One electron on the bare nuclei of C₃H₉BO₂ (SMILES CC(C)B(O)O)

The 15 nuclei of C₃H₉BO₂ are fixed by this idealized Z-matrix, in bohr and degrees:
C1
C2 C1 2.9
C3 C2 2.9 C1 111
B4 C2 3.05 C1 111 C3 −125
O5 B4 2.75 C2 120 C1 −120
O6 B4 2.75 C2 120 C1 60
H7 C1 2.1 C2 110 C3 −60
H8 C1 2.1 C2 110 C3 180
H9 C1 2.1 C2 111 C3 60
H10 C2 2.1 C1 108 H7 60
H11 C3 2.1 C2 110 C1 60
H12 C3 2.1 C2 111 C1 −60
H13 C3 2.1 C2 110 C1 180
H14 O5 1.85 B4 105 C2 90
H15 O6 1.85 B4 105 C2 −90
One nonrelativistic electron in ℝ³ has H = −½Δ − Σ Zᵢ/rᵢ in atomic units. We enclose the deepest levels of this ion, C₃H₉BO₂⁴⁷⁺.

Bounds are rounded outwards (lower ones down, upper ones up). Percentages come from the printed numbers.

Near a nucleus Z, the other 14 attract by Φ + U₁ + U₂ + …, where the multipole Uₗ has the angular mean square (Mₗrˡ)²/(2l+1), so M₁ is the field. Its 1s level should be near e = −Z²/2 − Φ. Distances are shown rounded, but all sums use them unrounded.
C1: Φ = 6/2.9 + 6/4.78 + 5/4.90 + 8/7.02 + 8/6.03 + 3×1/2.1 + 1/4.07 + 1/5.25 + 1/5.28 + 1/6.60 + 1/7.08 + 1/5.91 ≈ 9.325, so e ≈ −27.325. The fields, 0.71 from C2, 0.26 from C3, 0.23 from H7, 0.23 from H8 and 10 more, combine to M₁ = 1.30; M₂ = 0.222 and M₃ = 0.178.
C2: Φ = 2×6/2.9 + 5/3.05 + 2×8/5.03 + 4×1/4.12 + 2×1/4.15 + 1/2.1 + 2×1/5.72 ≈ 11.240, so e ≈ −29.240. The fields, 0.71 from C1, 0.71 from C3, 0.54 from B4, 0.32 from O5 and 10 more, combine to M₁ = 0.698; M₂ = 0.169 and M₃ = 0.224.
C3: Φ = 6/4.78 + 6/2.9 + 5/4.93 + 8/6.98 + 8/6.14 + 1/5.25 + 1/6.60 + 1/5.28 + 1/4.11 + 3×1/2.1 + 1/8.15 + 1/7.31 ≈ 9.251, so e ≈ −27.251. The fields, 0.71 from C2, 0.26 from C1, 0.23 from H11, 0.23 from H12 and 10 more, combine to M₁ = 1.30; M₂ = 0.226 and M₃ = 0.179.
B4: Φ = 6/4.90 + 6/3.05 + 6/4.93 + 2×8/2.75 + 1/6.74 + 1/5.27 + 1/5.45 + 1/4.14 + 1/6.75 + 1/5.48 + 1/5.31 + 2×1/3.69 ≈ 12.051, so e ≈ −24.551. The fields, 1.1 from O5, 1.1 from O6, 0.64 from C2, 0.25 from C1 and 10 more, combine to M₁ = 0.203; M₂ = 0.527 and M₃ = 0.292.
O5: Φ = 6/7.02 + 6/5.03 + 6/6.98 + 5/2.75 + 8/4.76 + 1/8.70 + 1/6.83 + 1/7.96 + 1/4.99 + 1/8.66 + 1/7.92 + 1/6.76 + 1/1.85 + 1/5.48 ≈ 8.106, so e ≈ −40.106. The fields, 0.66 from B4, 0.35 from O6, 0.29 from H14, 0.24 from C2 and 10 more, combine to M₁ = 1.46; M₂ = 0.302 and M₃ = 0.152.
O6: Φ = 6/6.03 + 6/5.03 + 6/6.14 + 5/2.75 + 8/4.76 + 1/8.02 + 1/6.48 + 1/5.57 + 2×1/6.65 + 1/8.10 + 1/5.69 + 1/5.48 + 1/1.85 ≈ 8.445, so e ≈ −40.445. The fields, 0.66 from B4, 0.35 from O5, 0.29 from H15, 0.24 from C2 and 10 more, combine to M₁ = 1.46; M₂ = 0.278 and M₃ = 0.149.

Cutting space into disjoint balls and their exterior, with Neumann conditions, lowers every level. For a nucleus alone in a ball of radius d, the slopes of hydrogen's regular s and p solutions at Zd give floors, in units of Z²: O (d = 1.1) has its first two levels above −0.501×64 and −0.151×64; C (d = 0.9) has its first two levels above −0.504×36 and −0.183×36; B (d = 0.8) has its first two levels above −0.53×25 and −0.205×25; H (d = 0.6) has no level under −2.557. In B4's ball the others attract by at most Σ Z/(distance − 0.8) ≈ 6/4.10 + 6/2.25 + 6/4.13 + 2×8/1.95 + 1/5.94 + 1/4.47 + 1/4.65 + 1/3.34 + 1/5.95 + 1/4.68 + 1/4.51 + 2×1/2.89, which rounds up to 16.0. The exterior's potential is harmonic, so it is lowest on some ball's surface. For each ball, here are that attraction, the floors under its first two levels, and the floor under the potential on its surface.
ball | others | first | second | surface
C1 | 12.5 | −30.7 | −19.1 | −19.2
C2 | 15.4 | −33.6 | −22.0 | −22.1
C3 | 12.4 | −30.6 | −19.0 | −19.1
B4 | 16.0 | −29.3 | −21.2 | −22.3
O5 | 11.6 | −43.7 | −21.3 | −18.9
O6 | 12.0 | −44.1 | −21.7 | −19.3
H15 (the worst H) | 14.2 | −16.8 | – | −15.9
So at most 6 levels lie under ρ = −22.3, set by B4's surface, and the ground energy is at least −44.1, against −1152 for the united atom.

With that count, Temple's lower bound lies about σ²/(−22.3 − e) under the energy of a trial function with variance σ². A plain 1s has σ² ≈ M₁²/Z² + 9M₂²/2Z⁴ + 45M₃²/Z⁶. The factor 1 + Σ Uₗ(1/(lZ²) + r/((l+1)Z)), over l ≤ L, cancels those multipoles and gains about 9M₁²/4Z⁴ + 15M₂²/2Z⁶ + 525M₃²/8Z⁸.
C1: σ² ≈ 1.30²/36 + 0.222²/288 + 0.178²/1037 ≈ 0.047, and with every remainder bounded it is at most 0.048, costing 0.048/5.03 = 0.0095. Polarizing gains 0.0029 + 7.9×10⁻⁶ + 1.2×10⁻⁶, and leaves σ² ≤ 0.00045, 0.00013, 8.6×10⁻⁵ for L = 1, 2, 3.
C2: σ² ≈ 0.698²/36 + 0.169²/288 + 0.224²/1037 ≈ 0.014, and with every remainder bounded it is at most 0.014, costing 0.014/6.94 = 0.0020. Polarizing gains 0.00085 + 4.6×10⁻⁶ + 2.0×10⁻⁶, and leaves σ² ≤ 0.00015, 6.6×10⁻⁵, 1.1×10⁻⁵ for L = 1, 2, 3.
C3: σ² ≈ 1.30²/36 + 0.226²/288 + 0.179²/1037 ≈ 0.047, and with every remainder bounded it is at most 0.048, costing 0.048/4.95 = 0.0097. Polarizing gains 0.0029 + 8.2×10⁻⁶ + 1.3×10⁻⁶, and leaves σ² ≤ 0.00046, 0.00013, 8.6×10⁻⁵ for L = 1, 2, 3.
B4: σ² ≈ 0.203²/25 + 0.527²/139 + 0.292²/347 ≈ 0.0039, and with every remainder bounded it is at most 0.0042, costing 0.0042/2.25 = 0.0019. Polarizing gains 0.00015 + 0.00013 + 1.4×10⁻⁵, and leaves σ² ≤ 0.0025, 0.00034, 4.2×10⁻⁵ for L = 1, 2, 3.
O5: σ² ≈ 1.46²/64 + 0.302²/910 + 0.152²/5825 ≈ 0.033, and with every remainder bounded it is at most 0.034, costing 0.034/17.8 = 0.0019. Polarizing gains 0.0012 + 2.6×10⁻⁶ + 9.0×10⁻⁸, and leaves σ² ≤ 0.00016, 1.7×10⁻⁵, 1.2×10⁻⁵ for L = 1, 2, 3.
O6: σ² ≈ 1.46²/64 + 0.278²/910 + 0.149²/5825 ≈ 0.033, and with every remainder bounded it is at most 0.034, costing 0.034/18.1 = 0.0019. Polarizing gains 0.0012 + 2.2×10⁻⁶ + 8.7×10⁻⁸, and leaves σ² ≤ 0.00014, 1.6×10⁻⁵, 1.1×10⁻⁵ for L = 1, 2, 3.

Lehmann's method treats the 6 functions together: if (H−λ)(H−ρ) is negative on the span of m of them, m levels lie between λ and ρ. Terms between sites are bounded by Cauchy–Schwarz. This and Ritz's upper bounds take 1.0 s of interval arithmetic. The table has each level's enclosure without polarization, its widths before rounding as L grows, and the best enclosure.
level | near | L=0 | widths at L=1, 2, 3 | best | width/Φ
1 | O6 | [−40.4470, −40.4450] | 7×10⁻⁶, 8×10⁻⁷, 5×10⁻⁷ | [−40.4462601, −40.4462595] | 7×10⁻⁶%
2 | O5 | [−40.1077, −40.1057] | 8×10⁻⁶, 8×10⁻⁷, 5×10⁻⁷ | [−40.1068912, −40.1068905] | 9×10⁻⁶%
3 | C2 | [−29.2419, −29.2398] | 2×10⁻⁵, 1×10⁻⁵, 1×10⁻⁶ | [−29.240662, −29.240659] | 3×10⁻⁵%
4 | C1 | [−27.3342, −27.3247] | 9×10⁻⁵, 2×10⁻⁵, 2×10⁻⁵ | [−27.32768, −27.32766] | 0.0002%
5 | C3 | [−27.2606, −27.2510] | 9×10⁻⁵, 2×10⁻⁵, 2×10⁻⁵ | [−27.25403, −27.25400] | 0.0003%
6 | B4 | [−24.5527, −24.5508] | 0.001, 0.0002, 2×10⁻⁵ | [−24.55117, −24.55114] | 0.0002%

The O levels spread over at least 0.339, from O6 up to O5. The C levels spread over at least 1.98, from C2 up to C3. To more digits C1's e is in [−27.3247267, −27.3247266], so level 4 lies between 0.00293 and 0.00296 below it. The balls' −44.1 was 9.0% too low.